TM gap above band 4 of a centred rectangular photonic crystal of round rods, with plane group c2mm

Light in the plane of an infinite crystal obeys −∇²E = (2πν)² εE, for the field perpendicular to the plane, where ν is 1 over the vacuum wavelength. The cell is spanned by perpendicular vectors of lengths 1 and 0.8, with the extra translation (1/2, 1/2). With centres in fractional coordinates, ε = 16 in discs of radius 0.1 centred at (0.2, 1/2) and (0.3, 0); ε = 16 in discs of radius 0.05 centred at (0, 0.2) and (0, 0.8); and ε = 2 elsewhere. Bound max ν₄(k) and min ν₅(k) over the Brillouin zone.

Bounds, including that on |k|, are rounded outwards (lower ones down, upper ones up). So are the percentages that bound gap/midgap, which come from the printed bounds on ν.

Wave vectors are listed in the reciprocal basis, so exp(2πi G·r) is periodic for integers G = (h, j) with h + j even, and |G|² = h² + 1.5625j². The discs fill f = 4×π×0.1²/0.8 ≈ 0.1571 and 4×π×0.05²/0.8 ≈ 0.03927 of the cell. So ε has mean 4.749 and Fourier coefficients 14 × Σ f F S, where F = 2J₁(x)/x at x = 2π|G| × radius, and S is the mean of exp(−2πi G·r) over the centres. These are the first few, with each entry calculated from unrounded values:

G | G² | x | F | S | coefficient
(1, 1) | 2.5625 | 1.01, 0.50 | 0.879, 0.969 | −0.309, 0.309 | −0.433
(2, 0) | 4 | 1.26, 0.63 | 0.815, 0.951 | −0.809, 1 | −0.927
(0, 2) | 6.25 | 1.57, 0.79 | 0.722, 0.925 | 1, −0.809 | 1.176
(2, 2) | 10.25 | 2.01, 1.01 | 0.573, 0.879 | −0.809, −0.809 | −1.410
(3, 1) | 10.5625 | 2.04, 1.02 | 0.562, 0.875 | 0.809, 0.309 | 1.148
(1, 3) | 15.0625 | 2.44, 1.22 | 0.420, 0.825 | −0.309, −0.809 | −0.652
(4, 0) | 16 | 2.51, 1.26 | 0.393, 0.815 | 0.309, 1 | 0.715

Write [g] for a function's matrix in the kept plane waves. Ritz's method, with [ε], gives upper bounds. By Cauchy–Schwarz, multiplication by a positive g is at least the operator that is [1/g]⁻¹ on those waves and 0 on the rest. Apply that to g = c − ε, with a constant c > 16. The omitted waves then decouple and see ε = c. So replacing [ε] by c − [1/g]⁻¹ gives lower bounds, so long as each omitted wave has |k + G|² ≥ cν².

Symmetry and time reversal leave 1/4 of the zone, a quadrilateral with corners Γ = (0, 0), (1, 0), (1, 9/50) and (0, 41/50). There |k| ≤ 1.025, so c = (least omitted |G| − 1.025)²/1², rounded down, serves up to ν = 1. Where a coarse search puts the edges:

waves | next G² | c | ν₄ at about (0, 0.205) | ν₅ at Γ | time
17 | 15.0625 | 8.15 | ≤ 0.783, no lower bound | ≤ 0.897, no lower bound | 4 ms
41 | 36 | 24.7 | [0.693, 0.757] | [0.770, 0.834] | 10 ms
131 | 104 | 84.1 | [0.7429, 0.7483] | [0.8159, 0.8227] | 40 ms
349 | 281 | 247 | [0.7466, 0.7479] | [0.8204, 0.8215] | 0.4 s

With 349 waves, the symmetry points and corners have:

k | vacuum ν² | ν₄ | ν₅
Γ | 0, 41/16 (×4) | [0.732, 0.735] | [0.820, 0.822]
(1/2, 1/2) | 0.64 (×2), 2.64 (×2), 3.77 (×2) | [0.724, 0.727] | [0.856, 0.858]
(1, 0) | 1 (×2), 25/16 (×2), 89/16 (×4) | [0.625, 0.627] | [0.940, 0.942]
(1, 9/50) | 1.05 (×3), 2.18, 5.05 (×2) | [0.659, 0.661] | [0.933, 0.935]

The quadratic form is convex in k. So on a triangle, the top Ritz value in the centre's four lowest states is greatest at a corner, and bounds ν₄ from above. Five triangles give ν₄ ≤ 0.7898:

corners | its ν there
Γ, (1/2, 1/2), (0, 41/100) | 0.7832, 0.7468, 0.7616
Γ, (1, 0), (1/2, 9/100) | 0.7853, 0.6332, 0.6778
Γ, (1, 9/50), (1/2, 1/2) | 0.7898, 0.6876, 0.7669
(0, 41/100), (1/2, 1/2), (0, 41/50) | 0.7596, 0.7562, 0.6977
(1/2, 9/100), (1, 0), (1, 9/50) | 0.6814, 0.6300, 0.6628

For ν₅, take the lower-bound form, replace it by its tangent in k at the centre, and add a large penalty, of rank four, on its own four lowest states there. The least eigenvalue is then at most ν₅², and concave in k, so it's least at a corner. Five triangles give ν₅ ≥ 0.7572, as the worst cell keeps the better bound that the same test gave on a larger cell, from which it was cut:

corners | its ν there | bound kept from a larger cell
Γ, (1/2, 1/2), (0, 41/100) | 0.7774, 0.8286, 0.8566 | –
Γ, (1, 0), (1/2, 9/100) | 0.7626, 0.9146, 0.8652 | –
Γ, (1, 9/50), (1/2, 1/2) | 0.7495, 0.8905, 0.8290 | 0.7572 on Γ, (1, 9/50), (0, 41/50)
(0, 41/100), (1/2, 1/2), (0, 41/50) | 0.8590, 0.8187, 0.9092 | –
(1/2, 9/100), (1, 0), (1, 9/50) | 0.8486, 0.9373, 0.9298 | –

Now bisect the worst cell repeatedly, each half keeping its parent's bound if that is better.

triangles | max ν₄ ≤ | min ν₅ ≥ | gap/midgap ≥ | time
2 + 2 | 0.8418 | 0.7319 | not proved | 0.2 s
5 + 5 | 0.7898 | 0.7572 | not proved | 0.5 s
20 + 20 | 0.7544 | 0.8161 | 7.8% | 2.4 s
80 + 80 | 0.7495 | 0.8204 | 9.0% | 10 s

So 0.7495 < ν < 0.8204 has no TM mode. Conversely ν₄ ≥ 0.7480 at about (0.031, 0.288) and ν₅ ≤ 0.8215 at Γ, which encloses both edges and limits the ratio to 9.4%. Before rounding, the cutoff's uncertainty in those two levels makes up 91% of the enclosures' combined width. Those two Ritz states hold 80% and 67% of their electric energy where ε = 16.

TE modes fill this gap: band 3 runs from below 0.635 at (1, 9/50) to above 0.872 at (1/2, 1/2).

With 143 waves and other sizes:

radius | max ν₄ | min ν₅
0.085, 0.035 | [0.854, 0.869] | [0.912, 0.923]
0.095, 0.045 | [0.775, 0.784] | [0.845, 0.855]
0.105, 0.055 | [0.712, 0.720] | [0.783, 0.792]
0.115, 0.065 | [0.663, 0.670] | [0.727, 0.734]